Effective mass along ∇x from the ground state's density, in a tetragonal lattice with space group P4̄

In the infinite continuum, H = −∇² + (∇²√ρ)/√ρ has ground state √ρ, where

ρ = 1 − 0.3 C₁ − 0.1 C₂ + 0.2 C₃ + 0.4 C₄
C₁ = cos z
C₂ = cos x + cos y
C₃ = cos x sin z − cos y sin z
C₄ = sin x sin y sin z

The coordinates are the phases of the reciprocal basis vectors, in which ∇² = ∂x² + ∂y² + 0.25∂z². For small k along ∇x the lowest band is φ|k|². Bound φ = m/m*, which is also a mean-field condensate's superfluid fraction at this density.

Bounds are rounded outwards (lower ones down, upper ones up). Percentages come from the printed numbers.

For periodic u, the state √ρ exp(iκ(x + u)) has energy κ²J, where J = ⟨ρ|∇(x + u)|²⟩ is a mean over the cell. The best u is exact to order κ², so φ = min J. Subdividing the cell proves 0.39 ≤ ρ ≤ 1.61, so φ ≥ 0.39. By Cauchy–Schwarz, any conserved current also gives a lower bound. A uniform one gives φ ≥ 1/⟨1/ρ⟩ ≥ 0.89, and straight streamlines (Leggett) the mean of each line's harmonic mean, φ ≥ 0.96. At fixed x, ρ averages to 1 − 0.1 cos x, so the best u(x) gives the harmonic mean of that, φ ≤ 0.995.

Any u has a residual r = ∇·ρ∇(x + u), and correcting it would lower J by exactly ⟨r (−∇·ρ∇)⁻¹ r⟩. Replacing ρ there by its extremes puts the minimum between J − R/0.39 and J − R/1.61, where R = ⟨r (−∇²)⁻¹ r⟩. These 37 waves are needed, with −∇²f = tf:

wave | t | mean square
f₁ = sin x | 1 | 1/2
f₂ = sin x sin z | 1.25 | 1/4
f₃ = sin(x + y) sin z | 2.25 | 1/4
f₄ = sin(x − y) sin z | 2.25 | 1/4
f₅ = sin y | 1 | 1/2
f₆ = sin x cos z | 1.25 | 1/4
f₇ = sin y sin z | 1.25 | 1/4
f₈ = sin(x + y) | 2 | 1/2
f₉ = sin x sin 2z | 2 | 1/4
f₁₀ = sin x cos 2z | 2 | 1/4
f₁₁ = sin(x − y) | 2 | 1/2
f₁₂ = sin y cos 2z | 2 | 1/4
f₁₃ = sin(x + y) sin 2z | 3 | 1/4
f₁₄ = sin(x + y) cos 2z | 3 | 1/4
f₁₅ = sin(x − y) sin 2z | 3 | 1/4
f₁₆ = sin(x − y) cos 2z | 3 | 1/4
f₁₇ = sin 2x | 4 | 1/2
f₁₈ = sin 2y | 4 | 1/2
f₁₉ = sin 2x sin z | 4.25 | 1/4
f₂₀ = sin(2x + y) | 5 | 1/2
f₂₁ = sin 2x cos 2z | 5 | 1/4
f₂₂ = sin(2x − y) | 5 | 1/2
f₂₃ = sin(x + 2y) | 5 | 1/2
f₂₄ = sin(x − 2y) | 5 | 1/2
f₂₅ = sin 2y cos 2z | 5 | 1/4
f₂₆ = sin(2x + y) sin z | 5.25 | 1/4
f₂₇ = sin(2x − y) sin z | 5.25 | 1/4
f₂₈ = sin(x + 2y) sin z | 5.25 | 1/4
f₂₉ = sin(x − 2y) sin z | 5.25 | 1/4
f₃₀ = sin(2x + y) cos 2z | 6 | 1/4
f₃₁ = sin(2x − y) cos 2z | 6 | 1/4
f₃₂ = sin(x + 2y) cos 2z | 6 | 1/4
f₃₃ = sin(x − 2y) cos 2z | 6 | 1/4
f₃₄ = sin(2x + 2y) | 8 | 1/2
f₃₅ = sin(2x − 2y) | 8 | 1/2
f₃₆ = sin(2x + 2y) cos 2z | 9 | 1/4
f₃₇ = sin(2x − 2y) cos 2z | 9 | 1/4

∇x·∇C₁ = 0, ∇x·∇C₂ = −f₁, ∇x·∇C₃ = −f₂ and ∇x·∇C₄ = 0.5 f₃ − 0.5 f₄. So u = 0 has r = 0.1 f₁ − 0.2 f₂ + 0.2 f₃ − 0.2 f₄ and R = 0.1²×(1/2)/1 + 0.2²×(1/4)/1.25 + 0.2²×(1/4)/2.25 + 0.2²×(1/4)/2.25 ≈ 0.02189, giving 0.943 ≤ φ ≤ 0.987, which gains nothing from below. Next vary u in f₁, f₂, f₃ and f₄.

−∇·(C₁∇f₁) = f₆
−∇·(C₂∇f₁) = (1/2) f₈ + (1/2) f₁₁ + f₁₇
−∇·(C₃∇f₁) = −(1/2) f₃ − (1/2) f₄ + f₁₉
−∇·(C₄∇f₁) = −(1/2) f₂₆ + (1/2) f₂₇
−∇·(C₁∇f₂) = (3/4) f₉
−∇·(C₂∇f₂) = (5/8) f₃ + (5/8) f₄ + (9/8) f₁₉
−∇·(C₃∇f₂) = −(1/4) f₈ − (1/4) f₁₁ + (3/8) f₁₄ + (3/8) f₁₆ + (1/2) f₁₇ − (5/8) f₂₁
−∇·(C₄∇f₂) = −(1/8) f₁₂ − (1/4) f₂₀ + (1/4) f₂₂ + (5/16) f₃₀ − (5/16) f₃₁
−∇·(C₁∇f₃) = (5/4) f₁₃
−∇·(C₂∇f₃) = (5/8) f₂ + (5/8) f₇ + (13/8) f₂₆ + (13/8) f₂₈
−∇·(C₃∇f₃) = −(1/4) f₁ + (1/4) f₅ + (3/8) f₁₀ − (3/8) f₁₂ + (3/4) f₂₀ − (3/4) f₂₃ − (7/8) f₃₀ + (7/8) f₃₂
−∇·(C₄∇f₃) = (1/4) f₁₇ + (1/4) f₁₈ − (5/16) f₂₁ − (5/16) f₂₅ − (1/2) f₃₄ + (9/16) f₃₆
−∇·(C₁∇f₄) = (5/4) f₁₅
−∇·(C₂∇f₄) = (5/8) f₂ − (5/8) f₇ + (13/8) f₂₇ + (13/8) f₂₉
−∇·(C₃∇f₄) = −(1/4) f₁ − (1/4) f₅ + (3/8) f₁₀ + (3/8) f₁₂ + (3/4) f₂₂ − (3/4) f₂₄ − (7/8) f₃₁ + (7/8) f₃₃
−∇·(C₄∇f₄) = −(1/4) f₁₇ + (1/4) f₁₈ + (5/16) f₂₁ − (5/16) f₂₅ + (1/2) f₃₅ − (9/16) f₃₇

With coefficients c₁, c₂, c₃ and c₄, J = 1 − 0.1 c₁ + 0.1 c₂ − 0.1 c₃ + 0.1 c₄ + 0.5 c₁² − 0.05 c₁c₃ − 0.05 c₁c₄ + 0.3125 c₂² − 0.03125 c₂c₃ − 0.03125 c₂c₄ + 0.5625 c₃² + 0.5625 c₄². Near its minimum, u = 0.1 f₁ − 0.16 f₂ + 0.09 f₃ − 0.09 f₄ has J ≈ 0.97811 and
r = −0.0025 f₃ + 0.0025 f₄ − 0.009 f₅ + 0.03 f₆ + 0.01125 f₇ − 0.003 f₈ − 0.036 f₉ − 0.003 f₁₁ + 0.0055 f₁₂ + 0.03375 f₁₃ + 0.012 f₁₄ − 0.03375 f₁₅ + 0.012 f₁₆ + 0.008 f₁₇ − 0.038 f₁₉ − 0.0295 f₂₀ + 0.0025 f₂₁ + 0.0295 f₂₂ + 0.0135 f₂₃ − 0.0135 f₂₄ + 0.034625 f₂₆ − 0.034625 f₂₇ + 0.014625 f₂₈ − 0.014625 f₂₉ + 0.03575 f₃₀ − 0.03575 f₃₁ − 0.01575 f₃₂ + 0.01575 f₃₃ + 0.018 f₃₄ + 0.018 f₃₅ − 0.02025 f₃₆ − 0.02025 f₃₇.
Then R ≈ 0.00126 (its largest parts being 14% from f₆, 13% from f₉ and 7.5% from f₁₃), so 0.9748 ≤ φ ≤ 0.9774. The best u has the symmetry of ∇x·∇ρ, and all such waves up to a cutoff give:

symmetrized waves in u | J ≤ | φ ≥ | φ ≤ | width/(1 − φ) | time
16 with t ≤ 2.25 | 0.9777 | 0.9754 | 0.9772 | 7.7% | 1 ms
46 with t ≤ 5 | 0.97712 | 0.97613 | 0.97688 | 3.2% | 2 ms
110 with t ≤ 9 | 0.976724 | 0.976645 | 0.976705 | 0.26% | 10 ms
246 with t ≤ 15.25 | 0.9766900 | 0.9766836 | 0.9766885 | 0.021% | 12 ms
370 with t ≤ 20 | 0.9766882 | 0.9766857 | 0.9766876 | 0.0082% | 19 ms

So 1.0238688 ≤ m*/m ≤ 1.0238709. The table's percentages take 1 − φ as 0.0233124. Second order in ρ − 1 gives 1 − 0.02189, which is provably too high, by about 6.1% of 1 − φ. Along ∇z, φ lies in [0.9464, 0.9465], so that direction is heavier.

Changing the modulation gives:

ρ | second order | certified φ
1 − 0.15 C₁ − 0.05 C₂ + 0.1 C₃ + 0.2 C₄ | 0.9945 | [0.9944, 0.9945]
1 − 0.1 C₂ + 0.2 C₃ + 0.4 C₄ | 0.9781 | [0.9773, 0.9774]
1 − 0.3 C₁ + 0.2 C₃ + 0.4 C₄ | 0.9831 | [0.9821, 0.9822]
1 − 0.3 C₁ − 0.1 C₂ + 0.4 C₄ | 0.9861 | [0.9854, 0.9855]
1 − 0.3 C₁ − 0.1 C₂ + 0.2 C₃ | 0.9870 | [0.9863, 0.9864]